Casimir bounds for Cr₁₀ as a triangulated polyhedron with 10 vertices

All 10 sites are Cr³⁺ (s = 3/2). H = Σ J Sᵢ·Sⱼ over 24 bonds (model values, cm⁻¹):
J = 16 on the path 1–2–…–10, 1–4, 1–9, 2–4, 2–7, 2–9, 2–10, 3–6, 3–7, 4–6, 4–9, 5–8, 5–9, 6–8, 7–10, 8–10
Bound E₀, the lowest of its 1,048,576 energies, by splitting H into solvable pieces.

Bounds are rounded outwards (lower ones down, upper ones up). Gaps, the slack and its shares come from the printed numbers.

If H is a sum of pieces, E₀ is at least the sum of their lowest eigenvalues. S(A) sums the spins on the sites A, so S(A)² = Σ s(s+1) + 2Σ Sᵢ·Sⱼ. Two such spins of sizes a and b, coupled to c (written a ⊗ b → c), have S(A)·S(B) = [c(c+1) − a(a+1) − b(b+1)]/2. Images are under the 6 symmetries generated by (3 10)(4 9)(6 8) and (2 4)(5 10)(6 7).

Minimizing each bond, E₀ ≥ −24×16×(3/2)×(3/2 + 1) = −1440. That would need S₂·S(1,3,4,7,9,10) = −6×3.75 = −22.5, below its minimum −15.

A star is a site with some of its neighbours. A linear program shares the couplings among stars:
  8 S₂·S(1,3,4,7,9,10) ≥ −8×(3/2)×(9 + 1) = −120; likewise S₄·S(1,2,3,5,6,9) and S₉·S(1,2,4,5,8,10)
  8 S₆·S(3,4,5,7,8) ≥ −8×(3/2)×(15/2 + 1) = −102; likewise S₇·S(2,3,6,8,10) and S₈·S(5,6,7,9,10)
  8 S₃·S(2,4,6,7) ≥ −8×(3/2)×(6 + 1) = −84; likewise S₅·S(4,6,8,9) and S₁₀·S(2,7,8,9)
  8 S₁·S(2,4,9) ≥ −8×(3/2)×(9/2 + 1) = −66
Pairs in several pieces get their full J: 2×8 = 16 on 1–2, 2–3, 2–4, 2–7, 3–6, 6–7 (and pairs equivalent by symmetry). So E₀ ≥ −3×120 − 3×102 − 3×84 − 66 = −984. No weights do better: ⟨Sᵢ·Sⱼ⟩ = −2.75 on 1–2, 1–4, 1–9, 2–3, 2–10, 3–4, 4–5, 5–9, 6–7, 6–8, 7–8, 9–10; −2.25 on 2–4, 2–7, 2–9, 4–6, 4–9, 8–9; −2.5 on 3–6, 3–7, 5–6, 5–8, 7–10, 8–10 obeys all such inequalities at this energy. But it makes S(1,2,4,9)² = 15 + 2×(−3×2.75 − 3×2.25) = −15, below its minimum 0.

Adding triangles and tetrahedra:
  4 S(1,2,4)² ≥ 4×(1/2)×(3/2) = 3; likewise S(1,2,9)² and S(1,4,9)²
  4 S(2,3,4)² ≥ 4×(1/2)×(3/2) = 3; likewise S(2,9,10)² and S(4,5,9)²
  4 S(2,3,7)² ≥ 4×(1/2)×(3/2) = 3; likewise S(2,7,10)², S(3,4,6)², S(4,5,6)², S(5,8,9)² and S(8,9,10)²
  4 S(3,6,7)² ≥ 4×(1/2)×(3/2) = 3; likewise S(5,6,8)² and S(7,8,10)²
  4 S(6,7,8)² ≥ 4×(1/2)×(3/2) = 3
Pairs in several pieces get their full J: 2×8 = 16 on 1–2, 2–3, 2–4, 2–7, 3–6, 6–7 (and pairs equivalent by symmetry). Subtract the squares' s(s+1) terms, 192×3.75 = 720. So E₀ ≥ 3×3 + 3×3 + 6×3 + 3×3 + 3 − 720 = −672. Bicliques such as S(2,4)·S(1,3,9) gain nothing.

S(A)², S(B)² and S(A)·S(B) commute, so mixed pieces are solvable too, bonded or not:
  −6.8 S₁·S(3,5,6,7,8,10) + 1.35 S(3,5,6,7,8,10)² is least at 3/2 ⊗ 3 → 9/2: −6.8×4.5 + 1.35×12 = −14.4
  5.9 S₂·S(1,3,4,7,9,10) + 1.35 S(1,3,4,7,9,10)² is least at 3/2 ⊗ 3 → 3/2: 5.9×(−6) + 1.35×12 = −19.2 [3 images]
  −5.4 S₃·S(1,5,8,9,10) + 1.6 S(1,5,8,9,10)² is least at 3/2 ⊗ 5/2 → 4: −5.4×3.75 + 1.6×8.75 = −6.25 [3 images]
  4.5 S₆·S(3,4,5,7,8) + S(3,4,5,7,8)² is least at 3/2 ⊗ 5/2 → 1: 4.5×(−5.25) + 8.75 = −14.875 [3 images]
  0.9 S(2,7)·S(1,3,10) + 1.2 S(2,7)² + 0.1 S(1,3,10)² is least at 2 ⊗ 9/2 → 5/2: 0.9×(−11) + 1.2×6 + 0.1×24.75 = −0.225 [3 images]
  0.6 S₁·S(2,4,9) + 0.1 S(2,4,9)² is least at 3/2 ⊗ 9/2 → 3: 0.6×(−8.25) + 0.1×24.75 = −2.475
  −1.3 S₆·S(2,9,10) + 0.65 S(2,9,10)² is least at 3/2 ⊗ 3/2 → 3: −1.3×2.25 + 0.65×3.75 = −0.4875 [3 images]
  −3.4 S₂·S(6,8) + 1.15 S(6,8)² is least at 3/2 ⊗ 2 → 7/2: −3.4×3 + 1.15×6 = −3.3 [3 images]
Pairs in several pieces get their full J: 5.9 + 3.2 + 2×2.7 + 0.9 + 0.6 = 16 on 1–2; 2×3.2 + 2×2.7 + 2×0.2 − 5.4 − 6.8 = 0 on 1–3; 3.2 + 2.7 + 0.9 − 6.8 = 0 on 1–6; 5.9 + 3.2 + 2.7 + 2 + 1.3 + 0.9 = 16 on 2–3; 2×5.9 + 2.7 + 1.3 + 0.2 = 16 on 2–4; 2×2.7 − 5.4 = 0 on 2–5; 2.7 + 2 − 1.3 − 3.4 = 0 on 2–6; 5.9 + 4.5 + 3.2 + 2.4 = 16 on 2–7; 3.2 + 2×2.7 + 2 + 0.2 − 2×5.4 = 0 on 3–5; 4.5 + 3.2 + 2×2.7 + 2 + 0.9 = 16 on 3–6; 2.7 + 2×2 − 1.3 − 5.4 = 0 on 3–8; 2×4.5 + 2.7 + 2.3 + 2 = 16 on 6–7 (and pairs equivalent by symmetry). Subtract the squares' s(s+1) terms, 92.55×3.75 = 347.0625. So E₀ ≥ −14.4 − 3×19.2 − 3×6.25 − 3×14.875 − 3×0.225 − 2.475 − 3×0.4875 − 3×3.3 − 347.0625 = −496.95.

Any state's mean energy bounds E₀ from above. A collinear state with 2, 4, 6, 8 down frustrates 1–9, 2–4, 3–7, 4–6, 5–9, 6–8, 7–10, 9–10 and gives −16×36 + 8×36 = −288. In a coupled state Sᵢ acts as gᵢS(A) (projection theorem), with g = 1 at first. Joining A to B adds the energy K times the product S(A)·S(B), where K = Σ J gᵢgⱼ over the bonds between them:
  Align S(3,10) to 3: g = 1/2.
  Align S(4,8) to 3: g = 1/2.
  Align S(6,9) to 3: g = 1/2.
  S(3,10) with S₇, 3 ⊗ 3/2 → 5/2: product (8.75 − 12 − 3.75)/2 = −3.5, K = 2×16×(1/2) = 16, energy −56; g scales by (12 − 3.5)/8.75 = 34/35 and 1/35.
  S₁ with S(3,7,10), 3/2 ⊗ 5/2 → 4: product (20 − 3.75 − 8.75)/2 = 3.75, K = 0, energy 0; g scales by (3.75 + 3.75)/20 = 3/8 and 5/8.
  S(1,3,7,10) with S₂, 4 ⊗ 3/2 → 5/2: product (8.75 − 20 − 3.75)/2 = −7.5, K = 16×(3/8) + 2×16×(17/56) + 16×(1/56) = 16, energy −120; g scales by (20 − 7.5)/8.75 = 10/7 and −3/7.
  S(1,2,3,7,10) with S₅, 5/2 ⊗ 3/2 → 4: product (20 − 8.75 − 3.75)/2 = 3.75, K = 0, energy 0; g scales by (8.75 + 3.75)/20 = 5/8 and 3/8.
  S(4,8) with S(6,9), 3 ⊗ 3 → 3: product (12 − 12 − 12)/2 = −6, K = 4×16×(1/2)×(1/2) = 16, energy −96; g scales by 1/2 and 1/2.
  S(1,2,3,5,7,10) with S(4,6,8,9), 4 ⊗ 3 → 1: product (2 − 20 − 12)/2 = −15, K = 2×16×(1/4)×(75/224) + 2×16×(−15/56)×(1/4) + 4×16×(1/4)×(425/1568) + 4×16×(1/4)×(3/8) + 2×16×(25/1568)×(1/4) = 11, energy −165.
So E₀ ≤ −56 − 120 − 96 − 165 = −437, with S = 1.

method | certified E₀ | relative gap to −461.99
24 bonds | ≥ −1440.00 | 212%
+ 286 stars | ≥ −984.00 | 113%
+ 18 triangles and tetrahedra | ≥ −672.00 | 45%
+ 39 bicliques | ≥ −672.00 | 45%
20 pieces as above | ≥ −496.95 | 7.6%
best mixed pieces found (0.3 s) | ≥ −493.63 | 6.8%
SDP, ⟨O†O⟩ ≥ 0 for O linear in the spins (12 moments, <0.1 s) | ≥ −598.48 | 30%
SDP, O quadratic (216 moments, 0.1 s) | ≥ −480.19 | 3.9%
collinear | ≤ −288.00 | 38%
coupled | ≤ −437.00 | 5.4%
matrix-product state (80 multiplets kept, S = 1, 3 s) | ≤ −461.99 | 0

Uncertified ⟨Sᵢ·Sⱼ⟩, averaged over images, in the matrix-product state (coupled state in brackets): −1.89 (−1.77) on 1–2, −1.78 (−1.57) on 2–3, 0.33 (0.17) on 2–4, −1.08 (−1.04) on 2–7, −1.26 (−1.39) on 3–6, −0.90 (−0.54) on 6–7. The last split's slack, −461.99 + 496.95 = 34.96, divides among its pieces by how far their means in that state (from unrounded correlations) exceed their minima:
piece | mean | minimum | share with images
5.9 S₂·S(1,3,4,7,9,10) + 1.35 S(1,3,4,7,9,10)² | −16.77 | −19.2 | 21%
−5.4 S₃·S(1,5,8,9,10) + 1.6 S(1,5,8,9,10)² | −3.96 | −6.25 | 20%
4.5 S₆·S(3,4,5,7,8) + S(3,4,5,7,8)² | −13.02 | −14.875 | 16%
−3.4 S₂·S(6,8) + 1.15 S(6,8)² | −1.46 | −3.3 | 16%
−1.3 S₆·S(2,9,10) + 0.65 S(2,9,10)² | 0.64 | −0.4875 | 10%
0.9 S(2,7)·S(1,3,10) + 1.2 S(2,7)² + 0.1 S(1,3,10)² | 0.85 | −0.225 | 9%
−6.8 S₁·S(3,5,6,7,8,10) + 1.35 S(3,5,6,7,8,10)² | −11.7 | −14.4 | 8%
0.6 S₁·S(2,4,9) + 0.1 S(2,4,9)² | −2.09 | −2.475 | 1%
Rounding makes the shares total 101%.